Sharing out the kinetic energy in H₆⁵⁺ as a piece of the simple cubic lattice

Nuclei 1–6, each of charge 1, are fixed at (0,0,0), (0,1,0), (0,1,1), (1,0,0), (1,0,1) and (1,1,1), in units of 2. An electron in ℝ³, at distances r₁, …, r₆ from them, has H = −½Δ − 1/r₁ − … − 1/r₆ in atomic units. How well do fragments of fewer than 6 nuclei bound its ground energy E from below?

Bounds are rounded outwards (lower ones down, upper ones up). Gaps, and the percentages of them closed, come from the printed bounds.

The point group D₃d makes all 6 sites equivalent. The distances are
site | to 1 | to 2 | to 3 | to 4 | to 5 | to 6
1 | 0 | 2 | 2.83 | 2 | 2.83 | 3.46

If H is an average of Hamiltonians with charges on fewer sites, E is at least the average of their ground energies, since H's ground state is a trial state for each of these fragments. If each fragment's weight is shared among its images under D₃d, it's enough to match the total charge 6 on {1–6}. Single atoms do best with charge 6 each, which gives E ≥ −18. For more sites, a search with linear programs picks weights, and charges in steps of 0.5. Pairs are certified in spheroidal coordinates, larger fragments by Birman–Schwinger.

With nearest-neighbour pairs:
−½Δ − 3/r₁ − 3/r₂ (sites 2 apart) ≥ −6.108, weight 1
Its images average to H, so E ≥ −6.108.

With all pairs:
−½Δ − 3/r₁ − 3/r₆ (sites 3.46 apart) ≥ −5.371, weight 1
Its images average to H, so E ≥ −5.371.

With triples:
−½Δ − 2/r₁ − 2/r₃ − 2/r₅ (sites 2.83, 2.83, 2.83 apart) ≥ −3.565, weight 1
Its images average to H, so E ≥ −3.565.

With quadruples:
−½Δ − 1.5/r₁ − 1.5/r₂ − 1.5/r₅ − 1.5/r₆ (sites 2, 2.83, 3.46, 3.46, 2.83, 2 apart) ≥ −3.149, weight 1
Its images average to H, so E ≥ −3.149.

With quintuples:
−½Δ − 0.5/r₁ − 1/r₂ − 1/r₃ − 1/r₄ − 1/r₅ (sites 2 or more apart) ≥ −2.137, weight 2/5
−½Δ − 1/r₁ − 1.5/r₂ − 1.5/r₃ − 1.5/r₄ − 1.5/r₅ ≥ −3.678, weight 3/5
The charges add up: (2/5)(4.5) + (3/5)(7) = 6 on {1–6}. So E ≥ −(2/5)(2.137) − (3/5)(3.678) ≥ −3.062.

All 6 nuclei together, with 18 Sturmian shells each, give −2.9171 ≤ E ≤ −2.9156 in 2.2 s. Gaps are measured from −2.9156.
fragments | site sets tried | lower | gap/(−E) | previous gap closed | added time
atoms | 1 | −18 | 517% | – | –
nearest-neighbour pairs | 1 | −6.108 | 109% | 79% | 50 ms
all pairs | 3 | −5.371 | 84% | 23% | 80 ms
triples | 3 | −3.565 | 22% | 74% | 2.5 s
quadruples | 3 | −3.149 | 8.0% | 64% | 9.2 s
quintuples | 1 | −3.062 | 5.0% | 37% | 6.9 s

By weight, the chosen pairs are 3.46 apart, against 2.62 over all 15 pairs. Searching again without one pair and its equivalents takes −5.371 to −5.577 for {1,6}. The pair bound lets each fragment choose its own state, with these uncertified moments:
state | ⟨−½Δ⟩ | ⟨1/r⟩ at 1–6
{1,6}, charges 3, 3 | 4.48 | 1.64
all 6 | 0.54 | 0.577
On average they pay 4.48 of kinetic energy for 9.85 of attraction, where the real state pays 0.54 for 3.5.

The nuclei repel by at least 5.987, so the −6.108 from nearest-neighbour pairs, unlike the atoms' bound, puts this geometry above −0.5, the energy of hydrogen and 5 distant bare nuclei.